Handy–Bessis bounds for the potential 2r³ (two dimensions, ℓ = 0)

A particle in two dimensions has H = ½p² + V(r), with V = 2r³ and ħ = m = 1. Its angular momentum is ℓ = 0. Bound the lowest level of this sector, E₀.

Bounds, including derived ones, are rounded outwards (lower ones down, upper ones up). Widths and widening factors come from the printed numbers.

The reduced radial function u obeys −0.5u″ + Uu = Eu, with U = −0.125r⁻² + 2r³, and vanishes at the origin like √r. The lowest state has no node, so μₜ = ∫rᵗ Gu dr, with G = √r, are the moments of a positive measure. For a test function Gh, (H − E)Gh = GR with
  R = −0.5h″ − 0.5r⁻¹h′ + (2r³ − E)h.
At E = E₀, ∫GRu dr = 0. Taking h = rᵗ gives
  2μₜ₊₃ − Eμₜ − 0.5t²μₜ₋₂ = 0
With μ₀ = 1, in terms of E, μ₁, μ₋₁ and μ₂,
  μ₃ = 0.5E
  μ₄ = 0.5Eμ₁ + 0.25μ₋₁
  μ₅ = 1 + 0.5Eμ₂
  μ₆ = 0.25E² + 2.25μ₁

Their Hankel matrix must be positive, also when weighted by r⁻¹. For instance,
  μ₁μ₃ − μ₂² = 0.5Eμ₁ − μ₂² ≥ 0
  μ₂μ₄ − μ₃² = −0.25E² + 0.5Eμ₁μ₂ + 0.25μ₂μ₋₁ ≥ 0
Where that fails, some h has R > 0, which the integral above forbids at E₀. At E = 1.4,
  h = r³ − 2r² − r + 3.2
  h′ = 3r² − 4r − 1
  h″ = 6r − 4
  R = 2r⁶ − 4r⁵ − 2r⁴ + 5r³ + 2.8r² − 3.1r − 0.48 + 0.5r⁻¹
R is positive for r > 0, with minimum 0.071 at r ≈ 0.528. As h > 0 too, the local energy E + R/h exceeds E, and E₀ > 1.4 (Barta).
At E = 2.1,
  h = r⁵ − 2r⁴ − 6r³ + 16r² − 2.6r − 9.6
  h′ = 5r⁴ − 8r³ − 18r² + 32r − 2.6
  h″ = 20r³ − 24r² − 36r + 32
  R = 2r⁸ − 4r⁷ − 12r⁶ + 29.9r⁵ − r⁴ − 19.1r³ − 17.6r² + 32.46r − 11.84 + 1.3r⁻¹
R is positive for r > 0, with minimum 0.098 at r ≈ 0.253. Here h changes sign at r ≈ 1.60. Kept only where h < 0, so that hR < 0, the test function is a trial state of energy below E, so E₀ < 2.1.
The table has the best bounds found as more moments are used, each with an exactly checked h. Diagonalization guides the search for E. The interval's width is relative to the first excitation energy in this sector, E₁ − E₀ ≈ 5.01.

moments up to | matrix size | E₀ | width | seconds
r⁴ | 3 | none | — | 0.2
r⁶ | 4 | ≥ 1.57 | — | 0.04
r⁸ | 5 | [1.637, 2.056] | 0.084 | 0.04
r¹⁰ | 6 | [1.874, 1.96] | 0.017 | 0.05
r¹² | 7 | [1.897, 1.910] | 0.0026 | 0.06
r¹⁴ | 8 | [1.9028, 1.9051] | 4.6×10⁻⁴ | 0.07
r¹⁶ | 9 | [1.90421, 1.90467] | 9.2×10⁻⁵ | 0.08
r²⁰ | 11 | [1.9042928, 1.904307] | 2.8×10⁻⁶ | 0.1
r²⁴ | 13 | [1.90429572, 1.90429601] | 5.8×10⁻⁸ | 0.2

With moments up to r⁸: leaving out the matrix weighted by r⁻¹ widens the interval to [1.637, 2.07], by a factor of 1.03. Any positive factor may multiply both the measure and the test function, which changes the recursion. With moments up to r⁸, and factors scaled to the diagonalized state's size:

factor | E₀ | width
exp(−0.7r) | [1.70, 1.99] | 0.058
exp(−2r) | [1.857, 2.19] | 0.066
exp(−4r) | [1.66, 1.96] | 0.060
exp(−0.5r²) | [1.863, 1.938] | 0.015
exp(−r²) | [1.9031, 1.931] | 0.0056
exp(−3r²) | [−145.3, 2.29] | 29

With the factor exp(−r²),
  R = −0.5h″ + (2r − 0.5r⁻¹)h′ + (2r³ − 2r² + 2 − E)h
  2μₜ₊₃ − 2μₜ₊₂ + [2(t + 1) − E]μₜ − 0.5t²μₜ₋₂ = 0
At E = 1.902,
  h = r⁵ − 2.65r⁴ − 0.2r³ + 0.77r² − 0.02r + 14.74
  h′ = 5r⁴ − 10.6r³ − 0.6r² + 1.54r − 0.02
  h″ = 20r³ − 31.8r² − 1.2r + 1.54
  R = 2r⁸ − 7.3r⁷ + 4.9r⁶ + 12.038r⁵ − 23.0397r⁴ + 15.8004r³ − 5.12454r² + 0.85804r − 0.09548 + 0.01r⁻¹
R is positive for r > 0, with minimum 0.0051 at r ≈ 0.326. Also h > 0, so E₀ > 1.902.
At E = 1.94,
  h = r³ − 0.5r² − 0.1r − 5.3
  h′ = 3r² − r − 0.1
  h″ = 6r − 1
  R = 2r⁶ − 3r⁵ + 0.8r⁴ − 4.34r³ + 8.57r² − 4.706r + 0.682 + 0.05r⁻¹
R is positive for r > 0, with minimum 0.0094 at r ≈ 0.446. Here h changes sign at r ≈ 1.95, so E₀ < 1.94.

moments up to | E₀ with this factor | width | seconds
r⁴ | none | — | 0.2
r⁶ | [1.70, 1.931] | 0.046 | 0.04
r⁸ | [1.9031, 1.931] | 0.0056 | 0.05
r¹⁰ | [1.9031, 1.9050] | 3.8×10⁻⁴ | 0.06
r¹² | [1.904257, 1.90448] | 4.5×10⁻⁵ | 0.06
r¹⁴ | [1.904290, 1.904305] | 3.0×10⁻⁶ | 0.07
r¹⁶ | [1.9042950, 1.90429628] | 2.6×10⁻⁷ | 0.09

Together, these bounds put E₀ in [1.90429572, 1.90429601]. E₀ is concave in the coefficient of r³ in V, with slope ⟨r³⟩. The same method gives E₀ ≥ 1.7844393 at 1.7 and E₀ ≥ 2.0137863 at 2.3. The chords to E₀ ≤ 1.90429601 at 2 put ⟨r³⟩ in [0.364, 0.400], and diagonalization gives 0.381.

Perturbation theory about the Coulomb potential −1/r, whose lowest state is √r exp(−2r), multiplies that state by 1 + h₁ + h₂ + …, with
  h₁ = (48r − 9r² − 8r³ − 6r⁴)/24
  h₂ = (130347r² − 25704r³ − 7602r⁴ + 2016r⁵ + 19712r⁶ + 7680r⁷ + 2016r⁸)/64512
Its partial sums, of the terms as rounded, compare with the best bounds on E₀ as follows.

order | energy term | sum | (sum − nearer bound)/(E₁ − E₀)
0 and 1 | 2.75 | 2.750 | 0.17
2 | −1045/512 ≈ −2.041 | 0.709 | −0.24
3 | ≈ 22.086 | 22.795 | 4.2
4 | ≈ −993.538 | −970.743 | −190

Let E* be the lowest level for ℓ = 1. With test functions r^(3/2) exp(−r²) h,
  R = −0.5h″ + (2r − 1.5r⁻¹)h′ + (2r³ − 2r² + 4 − E)h
  2μₜ₊₃ − 2μₜ₊₂ + [2(t + 2) − E]μₜ − 0.5t(t + 2)μₜ₋₂ = 0
  μ₃ = −2 + 0.5E + μ₂
  μ₄ = −2 + 0.5E − 3μ₁ + 0.5Eμ₁ + 0.75μ₋₁ + μ₂
  μ₅ = 0.5E − 3μ₁ + 0.5Eμ₁ + 0.75μ₋₁ − 3μ₂ + 0.5Eμ₂
At E = 3.8,
  h = r³ − 7r² − 20r + 200
  h′ = 3r² − 14r − 20
  h″ = 6r − 14
  R = 2r⁶ − 16r⁵ − 26r⁴ + 446.2r³ − 429.4r² − 51.5r + 68 + 30r⁻¹
R is positive for r > 0, with minimum 2.5 at r ≈ 0.810. Also h > 0, so E* > 3.8.
At E = 4.27,
  h = r³ + 20r² − 20r − 49
  h′ = 3r² + 40r − 20
  h″ = 6r + 40
  R = 2r⁶ + 38r⁵ − 80r⁴ − 52.27r³ + 172.6r² − 42.1r − 66.77 + 30r⁻¹
R is positive for r > 0, with minimum 0.48 at r ≈ 1.24. Here h changes sign at r ≈ 2.01, so E* < 4.27.
Moments up to r¹⁶ put E* in [4.16986569, 4.1698685], and E* − E₀ in [2.26556968, 2.26557278].